Three qubits on a triangle with XX coupling, and two modes with longitudinal and quadrature coupling

With Pauli matrices X, Y, Z and untruncated oscillators a and b, in units of a's quantum,
H = 0.5(Z₁ + Z₂ + Z₃) − 0.5(X₁X₂ + X₁X₃ + X₂X₃) + a†a + 0.5b†b + 0.6Z₂(a + a†) + [(0.3i(Y₁ + Y₃) − 0.6iY₂)b† + h.c.].
Bound the ground energy E from below, by sums of squares and by constraints on the ground state's moments.

Bounds are rounded outwards (lower ones down, upper ones up). Gaps and percentages come from the printed numbers, unless stated otherwise.

H is real and commutes with Z₁Z₂Z₃(−1)^(b†b) and the relabelling (3 → 1, 1 → 3). A Ritz state with up to 22 quanta gives E ≤ −3.30066, which is S ≈ 1.30 below the uncoupled level at −2.000. Dropping the squares A†A with A = 0.6Z₂ + a and 0.5A†A with A = 0.6i(Y₁ + Y₃) − 1.2iY₂ + b leaves −1.44 + 0.5(Z₁ + Z₂ + Z₃) − 0.5(X₁X₂ + X₁X₃ + X₂X₃) + 0.72(Y₁Y₂ + Y₂Y₃) − 0.36Y₁Y₃, so E ≥ −4.1886, a gap of 0.68 S.

Any other squares A†A may be dropped too, if what remains acts on the qubits alone. Letting A combine a, a†, b, b† and qubit operators of the same symmetry gives −3.4352, closing 85% of that gap. Further terms in A, the best pair first, with the runners-up in brackets:
X₂b and X₂b†: −3.3786, 91% closed (in their place, the pair with X₂a would reach about −3.3786 and that with Y₁Y₃b −3.3959).
Y₁X₂Y₃b and Y₁X₂Y₃b†: −3.3352, 96% closed (in their place, the pair with Y₁Y₃b would reach about −3.3359 and that with iZ₁Y₂Z₃b −3.3523).
(i(Y₁Z₂b + Z₂Y₃b)) and (i(Y₁Z₂b† + Z₂Y₃b†)): −3.3212, 98% closed (in their place, the pair with iY₂b would reach about −3.3241 and that with iY₁Y₂Y₃b −3.3269).
iY₂b and iY₂b†: −3.3170, 98% closed (in their place, the pair with iY₁Y₂Y₃b would reach about −3.3174 and that with iX₁Y₂X₃b −3.3179).
iY₁Y₂Y₃b and iY₁Y₂Y₃b†: −3.3127, 99% closed (in their place, the pair with (i(Y₁b + Y₃b)) would reach about −3.3138 and that with (X₁Z₂Z₃b + Z₁Z₂X₃b) −3.3156).

Pruned and rounded, such a certificate is H = R + Σ Qᵢⱼvᵢ†vⱼ, with Q positive semidefinite and given by its lower triangle:
v = (1, Z₂, i(X₁Y₂ + Y₂X₃), i(Y₁X₂ + X₂Y₃), Z₁Z₂ + Z₂Z₃, a, a†, X₂b, X₂b†, Y₁X₂Y₃b, Y₁X₂Y₃b†),
Q = [0.069; 0.203, 1.16; −0.033, −0.198, 0.04; −0.02, 0.178, −0.038, 0.265; −0.006, 0.022, 0.003, 0.076, 0.042; −0.053, 0.369, −0.042, 0.024, 0.003, 0.945; 0.053, 0.231, −0.042, 0.024, −0.003, 0, 0.055; 0.053, 0.344, −0.056, 0.134, 0.044, 0.061, 0.066, 0.143; −0.053, −0.256, 0.056, 0.027, 0.044, −0.066, −0.061, −0.034, 0.12; −0.02, 0.106, −0.034, 0.192, 0.036, −0.032, 0.02, 0.079, −0.005, 0.164; 0.02, 0.106, −0.034, −0.001, −0.036, −0.02, 0.032, 0.005, −0.079, 0.034, 0.073].
Expanding reproduces H's terms with oscillators, for example:
Z₂a: 0.369 + 0.231 = 0.6
iY₁b: −0.134 + 0.027 − 0.192 − 0.001 = −0.3
iY₂b: 0.344 + 0.256 = 0.6
a†a: 0.945 + 0.055 = 1
b†b: 0.143 + 0.12 + 0.164 + 0.073 = 0.5
a: −0.053 + 0.053 = 0
X₂b: 0.053 − 0.053 = 0
iX₁Y₂a: 0.042 − 0.042 = 0
iY₁X₂a: −0.024 + 0.024 = 0
Z₁Z₂a: 0.003 − 0.003 = 0
What remains is R = −2.171 + 0.456(Z₁ + Z₃) + 0.094Z₂ − 0.104(X₁X₂ + X₂X₃) + 0.356(Y₁Y₂ + Y₂Y₃) + 0.088(Z₁Z₂ + Z₂Z₃) − 0.58X₁X₃ − 0.372Y₁Y₃ − 0.084Z₁Z₃ − 0.006(X₁X₂Z₃ + Z₁X₂X₃) + 0.152(Y₁Y₂Z₃ + Z₁Y₂Y₃), whose lowest eigenvalue gives E ≥ −3.478. This short version closes 80% of the first gap.

Allowing every A that is linear in the oscillators is the same as minimizing ⟨H⟩ over moments of degree 2 with all ⟨A†A⟩ ≥ 0, and gives −3.3049. An eigenstate also has ⟨[H, O]⟩ = 0, which that optimum violates. Of the most violated cases, these four gain most, with shares from unrounded bounds:
[H, iY₁Z₃b] = 0.3Z₃ − 0.3iY₁X₃ − 0.6Y₁Y₂Z₃ + X₁Z₃b − 0.5iY₁Z₃b − Y₁X₂Y₃b + Z₁X₂Z₃b + 0.6i(Y₁X₃b² − Y₁X₃b†b) has the mean 0.055. Imposed alone, it closes 12% of what is left.
[H, iY₁Z₂Z₃b] = 0.3Z₂Z₃ + 0.6iY₁X₂Z₃ − 0.3iY₁Z₂X₃ + X₁Z₂Z₃b − 0.5iY₁Z₂Z₃b − 1.2i(Y₁X₂Z₃b² − Y₁X₂Z₃b†b) + 0.6i(Y₁Z₂X₃b² − Y₁Z₂X₃b†b) has the mean −0.060. Imposed alone, it closes 7.5% of what is left.
[H, iZ₁Y₂b] = −0.6Z₁ − 0.3iX₁Y₂ + 0.3Z₁Y₂Y₃ + Z₁X₂b − 0.5iZ₁Y₂b − Y₁Y₂X₃b + Z₁Z₂X₃b + 1.2(Z₁X₂ab + Z₁X₂a†b) + 0.6i(X₁Y₂b² − X₁Y₂b†b) has the mean −0.035. Imposed alone, it closes 7.2% of what is left.
[H, iY₁Y₂Y₃b] = 0.3(Y₁Y₂ + Y₂Y₃) − 0.6Y₁Y₃ + X₁Y₂Y₃b + Y₁X₂Y₃b + Y₁Y₂X₃b − 0.5iY₁Y₂Y₃b + 1.2(Y₁X₂Y₃ab + Y₁X₂Y₃a†b) has the mean −0.028. Imposed alone, it closes 7.0% of what is left.
A ground state has ⟨O†[H, O]⟩ ≥ 0 as well, since O cannot lower its energy. The cases that limit the fourth moments are
O = a²: ⟨1.2Z₂a†²a + 2a†²a²⟩ ≤ 0.
O = ab: ⟨0.3i(Y₁a†b†a + Y₃a†b†a) − 0.6iY₂a†b†a + 0.6Z₂a†b†b + 1.5a†b†ab⟩ ≤ 0.
O = b²: ⟨0.6i(Y₁b†²b + Y₃b†²b) − 1.2iY₂b†²b + b†²b²⟩ ≤ 0.

In the table O runs over the products whose commutator fits the degree, and ⟨Oᵢ†[H, Oⱼ]⟩ is a positive matrix. A row keeps the bound from a subset of its constraints if that came out higher.
constraints | moments | lower bound | gap/S | time
degree 2: squares | 161 | −3.3049 | 0.0033 | 30 ms
and [H, O] | 161 | −3.3021 | 0.0011 | 40 ms
and O†[H, O] | 161 | −3.3021 | 0.0011 | 0.2 s
degree 4: squares alone | 723 | −3.3049 | 0.0033 | 2 s
and O†[H, O] for O = a², ab, b² | 723 | −3.3038 | 0.0024 | 1 s
and [H, O] | 723 | −3.30122 | 4.3e-4 | 2 s
and O†[H, O] | 723 | −3.30122* | 4.3e-4 | 20 s
*Proved, but the solver was too inaccurate to tell whether these constraints give more.
Squares of degree 4 alone gain nothing, as their quartic terms cannot cancel. The solver's residuals are bounded with the ground state's ‖aᵏψ‖ ≤ 0.6ᵏ and ‖bᵏψ‖ ≤ 2.4ᵏ, which follow from taking those powers for O.

With ⟨H⟩ held below the Ritz bound, the sixth row encloses these moments of the equal mixture of ground states:
moment | first row's optimum (uncertified) | proved
⟨Z₁⟩ | −0.370 | [−0.361, −0.355]
⟨Z₂⟩ | −0.234 | [−0.244, −0.240]
⟨X₁X₂⟩ | 0.166 | [0.158, 0.162]
⟨X₁X₃⟩ | 0.209 | [0.213, 0.217]
⟨Z₂a⟩ | −0.131 | [−0.136, −0.133]
⟨iY₁b⟩ | 1.960 | [1.96, 1.99]
⟨iY₂b⟩ | −2.033 | [−2.05, −2.02]
⟨a²⟩ | 0.079 | [0.0802, 0.0813]
⟨a†a⟩ | 0.033 | [0.034, 0.036]